Moment hierarchy for the spin-1 Heisenberg model on a bond-depleted simple cubic lattice, J = (0.4, 1)

Spins 1 sit on an infinite simple cubic lattice with 1/4 of its bonds removed. Its 3D cell has four sites (A1 to A3, B), and B(0,1,0) is B shifted by (0,1,0) cells. Each cell's nine bonds form two symmetry classes:
class 1, J₁ = 0.4: A1–B, A2–B, A3–B(0,1,0) (making three-arm stars)
class 2, J₂ = 1: A1–A2(0,0,1), A1–A2(1,1,1), A1–A3, A1–A3(1,0,1), A2–A3, A2–A3(0,−1,−1) (making a connected net)
H = Σ J Sᵢ·Sⱼ counts each bond once, with ħ = 1. Bound the ground-state energy per site, e.

Bounds and proved ranges are rounded outwards (lower ends down, upper ends up), and a tiny safety margin can shift even round values. Gaps and percentages come from the printed numbers.

Let c₁, c₂ be the means of ⟨S·S⟩ over each class. Then e = 0.3 c₁ + 1.5 c₂. Squares give a first bound. Their four-spin terms cancel by S×S = iS, and an unbonded pair is given its extreme S·S.
Let S be A1's spin, and L₁ the spin of B and L₂ the sum over A2(0,0,1), A2(1,1,1), A3, A3(1,0,1). For U = −5.7 S − 0.8 L₁ − L₂ + iS×(0.8 L₁ + L₂) and V = 5.7 + S·(0.8 L₁ + L₂),
  0 ≤ U†·U + V² = 97.47 + 25.44 S·L₁ + 31.2 S·L₂ + 1.92 L₁² + 4.8 L₁·L₂ + 3L₂².
On average S·L₁ = c₁, S·L₂ = 4c₂, L₁² = 2, L₁·L₂ ≤ 4 and L₂² ≤ 20, so 25.44 c₁ + 124.8 c₂ ≥ −180.51.
Multiplying by 0.01202 gives e ≥ −2.16974 + R, with the remainder R = −0.00579 c₁ − 0.0001 c₂ (rounded away from zero). Since c₁ ≤ 1 and c₂ ≤ 1, R ≥ −0.00589. So e ≥ −2.1757.

Any state bounds e from above. These repeat a unit along the given cell vectors, perhaps with commuting or disjoint gates on top, so that interval arithmetic can evaluate them on the infinite lattice.
optimized unit | repeated by | e ≤
eight unentangled spins | (1,1,0) (1,0,1) (0,1,1) | −1.8 + 10⁻⁶
eight spins with 18 commuting gates exp(−iθSᶻSᶻ), one a bond, in local axes | (1,1,0) (1,0,1) (0,1,1) | −2.0019
one 8-site cluster | (1,1,0) (1,0,1) (0,1,1) | −1.9142
one 8-site cluster joined by two 3-site gates | (1,1,0) (1,0,1) (0,1,1) | −1.9809

The matrix ⟨P†Q⟩ over any list of operators is positive semidefinite in every state. A ground state averaged over symmetries keeps its energy, so entries can be equated under translations and 6 point operations, and many vanish or coincide by spin symmetries and time reversal. Optimizing over the remaining entries, or moments, is a semidefinite program, whose dual certificate is verified in interval arithmetic. Lists are centred on A1 and B, with 1 included, and reach is the sum of an operator's sites' distances from the centre, in bonds. For example, with A1, B, A3 as sites 0 to 2, the matrix's real part, summed over components, includes
P \ Q | S₀ | S₁ | S₂ | iS₀×S₁ | iS₀×S₂
S₀ | 2 | c₁ | c₂ | −c₁ | −c₂
S₁ | c₁ | 2 | ⟨S₁·S₂⟩ | c₁ | 0
S₂ | c₂ | ⟨S₁·S₂⟩ | 2 | 0 | c₂
iS₀×S₁ | −c₁ | c₁ | 0 | 4 − c₁ − ⟨(S₀·S₁)²⟩ | 2⟨S₁·S₂⟩ − Re⟨(S₀·S₁)(S₀·S₂)⟩
iS₀×S₂ | −c₂ | 0 | c₂ | 2⟨S₁·S₂⟩ − Re⟨(S₀·S₁)(S₀·S₂)⟩ | 4 − c₂ − ⟨(S₀·S₂)²⟩

rung | operators added (how many at each centre) | moments | e ≥ | relative gap to −2.0019 | uncertified c₁, c₂ | seconds
1 | Sᵢ to reach 1 (6+4) | 8 | −3.6001 | 80% | −2.00, −2.00 | <0.1
2 | Sᵢ to reach 2 (21+13) | 46 | −3.6001 | 80% | −2.00, −2.00 | <0.1
3 | Sᵢ·Sⱼ on bonds to reach 3 (23+15) | 128 | −3.6001 | 80% | −2.00, −2.00 | <0.1
4 | Sᵢ×Sⱼ on bonds to reach 3 (23+15) | 273 | −2.1600 | 7.9% | −1.17, −1.21 | 0.1
5 | rank-2 SᵢSⱼ on bonds to reach 3 (23+15) | 273 | −2.1554 | 7.7% | −1.17, −1.20 | 0.1
6 | products of spins two steps apart to reach 2 (75+36) | 980 | −2.0740 | 3.6% | −1.12, −1.16 | 0.7
7 | three-spin products to reach 2 (40+12) | 1051 | −2.0707 | 3.4% | −1.12, −1.16 | 1
8 | Sᵢ to reach 4 (120+94); three-spin products to reach 3 (112+60) | 4487 | −2.0550 | 2.7% | −1.11, −1.15 | 29
Rank 2 is the symmetric traceless part of the tensor product, and pairs two steps apart get all three products. Three-spin products live on connected triples, as Sᵢ(Sⱼ·Sₖ) and Sᵢ·(Sⱼ×Sₖ). The levels of a two-arm star require c₁ + c₂ ≥ −3, but rungs 1, 2 and 3 have −4.00, −4.00 and −4.00. Rung 4 has −2.38.

Starting from rung 7's −2.0707, each group of operators is either dropped or extended by one shell, and the extensions' gains were used to choose rung 8:
operators | e ≥ if dropped | next reach (how many) | moments | e ≥ if extended
Sᵢ | −2.1760 | 3 (56+40) | 1408 | −2.0649
Sᵢ·Sⱼ on bonds | −2.0837 | 5 (74+48) | 1712 | −2.0705
Sᵢ×Sⱼ on bonds | −2.1285 | 5 (74+48) | 2368 | −2.0676
rank-2 SᵢSⱼ on bonds | −2.0707 | 5 (74+48) | 3029 | −2.0707
products of spins two steps apart | −2.1128 | not run | – | –
three-spin products | −2.0740 | 3 (112+60) | 1853 | −2.0656
Dropping Sᵢ costs most, 0.1053 or 153% of that rung's gap. Of the extensions that were run, that of Sᵢ gains most, 0.0058 or 8.4% of that rung's gap.

Rung 8 raises the −2.1757 worked out above to −2.0550, with a separate certificate that isn't printed. So −2.0550 ≤ e ≤ −2.0019, which is 0.2019 to 0.2550 below the unentangled state's −1.8. Quantum Monte Carlo on 864 sites at temperature 1/20 gives an uncertified −2.0286 ± 0.0004, 50% of the way from the lower bound to the upper. Minimizing and maximizing a mean under rung 7 and e ≤ −2.0019 bounds it too.
symmetry-averaged mean | rung 8, uncertified | best trial state | proved range
c₁ | −1.110 | −1.071 | −1.297 to −0.766
c₂ | −1.148 | −1.120 | −1.182 to −1.075
S·S on A1–A2 (2 steps) | 0.901 | not run | ≥ 0.639
S·S on A1–A3(1,0,0) (2 steps) | 0.886 | not run | 0.630 to 0.995
S·S on A1–B(0,1,1) (3 steps) | −0.939 | not run | −1.282 to −0.316 (valid, but the solve stopped short)
S·S on A1–A1(1,0,0) (3 steps) | −0.873 | not run | −1.267 to −0.278
S·S on A1–B(−1,0,0) (4 steps) | 0.934 | not run | not run

At other values of the spin S, rung 7 and a state with commuting gates, its repeating unit and angles chosen afresh for each row, give these bounds, beside the rung's uncertified means, all divided by S²:
S | e/S² ≥ | e/S² ≤ | relative gap | c₁ | c₂ | S·S on A1–A2
1/2 | −2.3725 | −2.2228 | 6.7% | −1.25 | −1.33 | 0.84
3/2 | −1.9763 | −1.9324 | 2.3% | −1.08 | −1.10 | 0.94
2 | −1.9306 | −1.8985 | 1.7% | −1.06 | −1.07 | 0.96
5/2 | −1.9037 | −1.8784 | 1.3% | −1.05 | −1.06 | 0.97
3 | −1.8860 | −1.8651 | 1.1% | −1.04 | −1.05 | 0.97